Do 4pπ and 5fσ cross in AlN¹⁹⁺?

An electron in ℝ³ has H = −½Δ − 13/r_A − 7/r_B in atomic units, with A and B fixed R apart. In ξ = (r_A+r_B)/R and η = (r_B−r_A)/R, the level 4pπ has axial angular momentum m = 1, 2 nodes in ξ and no node in η, and 5fσ has m = 0, one node in ξ and 3 nodes in η (the names are those of the united atom). Are their energies E(R) ever equal?

Bounds are rounded outwards (lower ones down, upper ones up). The column "apart by at least" and the percentage come from the printed bounds.

4pπ starts from charge 20's 4p as −25/2 + (455/12)R². At large R, 4pπ becomes A's n = 4 parabolic state with n₁ = 2, n₂ = 0, at −169/32. There it is about −169/32 − 7/R + 84/(13R²).
5fσ starts from charge 20's 5f as −8 − 1.849R². 2sσ, 3pσ, 4dσ and 5fσ never cross, so at large R they end at −169/8 (n = 2 on A), −169/18 (n = 3 on A), −49/8 (n = 2 on B) and −169/32 (n = 4 on A), 5fσ with parabolic numbers n₁ = 1, n₂ = 2. There it is about −169/32 − 7/R − 42/(13R²).
These series put 4pπ lower at small R and 5fσ lower at large R.

With E = −2p²/R², 2r_Ar_B(H−E) is the sum of X = −∂(ξ²−1)∂ + m²/(ξ²−1) + p²(ξ²−1) − 20Rξ on ξ > 1 and Y = −∂(1−η²)∂ + m²/(1−η²) + p²(1−η²) − 6Rη on |η| < 1. 4pπ pairs X's third eigenvalue α with Y's lowest β, and 5fσ the second with the fourth. As α + β grows with p and vanishes at the level, a level is above a trial energy exactly when its α + β > 0 there. On Laguerre and Legendre series, X and Y are diagonal plus a sum of squares. Dropping the squares beyond a cut gives exact floors under α and β, and zeroing the coefficients beyond it gives ceilings.
At R = 0.6 and p = 1.3, 4pπ has α ≤ −3.7 and β ≤ 2.7, so α + β ≤ −1; 5fσ has α ≥ −12.5 and β ≥ 12.9, so α + β ≥ 0.4. So 4pπ < −2(1.3/0.6)² < 5fσ.
At R = 1 and p = 2.2, 4pπ has α ≥ −1.4 and β ≥ 3.6, so α + β ≥ 2.2; 5fσ has α ≤ −15.6 and β ≤ 14.8, so α + β ≤ −0.8. So 5fσ < −2(2.2/1)² < 4pπ.
Hence they cross between 0.6 and 1. At 1, cuts at N Laguerre and L Legendre terms give:
N | L | 5fσ | 4pπ | apart by at least | time
4 | 5 | [−11.1, −10.0] | [−9.0, −8.9] | 1 | 10 ms
4 | 7 | [−10.23, −10.20] | [−8.92, −8.90] | 1.28 | 10 ms

Bisecting [0.6, 1], with cuts that enclose each level to 1/30 of their difference before rounding:
R | 4pπ | 5fσ | lower | N, L (each the larger of the two levels')
0.8 | [−9.36, −9.35] | [−9.81, −9.79] | 5fσ | 4, 7
0.7 | [−9.63, −9.62] | [−9.43, −9.41] | 4pπ | 5, 7
0.75 | [−9.49, −9.48] | [−9.63, −9.61] | 5fσ | 5, 7
0.72 | [−9.572, −9.570] | [−9.502, −9.501] | 4pπ | 5, 8
0.74 | [−9.517, −9.515] | [−9.581, −9.580] | 5fσ | 5, 8
0.73 | [−9.5430, −9.5428] | [−9.5414, −9.5413] | 4pπ | 5, 9
0.735 | [−9.530, −9.528] | [−9.562, −9.561] | 5fσ | 5, 8
0.732 | [−9.538, −9.537] | [−9.550, −9.549] | 5fσ | 5, 8
A crossing lies in [0.73, 0.732], a range of 0.27%. The product RE falls as R grows, by the virial theorem, so the energy there is between 0.732×(−9.5374)/0.73 ≥ −9.564 and 0.73×(−9.5428)/0.732 ≤ −9.516, using long cuts for 4pπ's floor at 0.732 and its ceiling at 0.73.

There, uncertified, 4pπ has kinetic energy 7.53, ⟨ξ⟩ = 2.56 and ⟨η⟩ = 0.42 in its eigenfunctions of X and Y, and 5fσ has 12.45, 2.00 and −0.09, so the slopes differ by 4.92/0.730 ≈ 6.7.

Since RE falls, on a stretch [x, y] the difference 4pπ − 5fσ is at least (y × 4pπ's floor at y − x × 5fσ's ceiling at x)/y:
on [1.56, 2], (1.56×9.9 − 2×7.7)/2 ≥ 0.0220;
on [1.27, 1.56], (1.27×10.2 − 1.56×8.1)/1.56 ≥ 0.203;
on [1.08, 1.27], (1.08×10.2 − 1.27×8.5)/1.27 ≥ 0.174;
on [1, 1.08], (1×10.2 − 1.08×8.8)/1.08 ≥ 0.644.
That excludes a crossing from 1 to 2.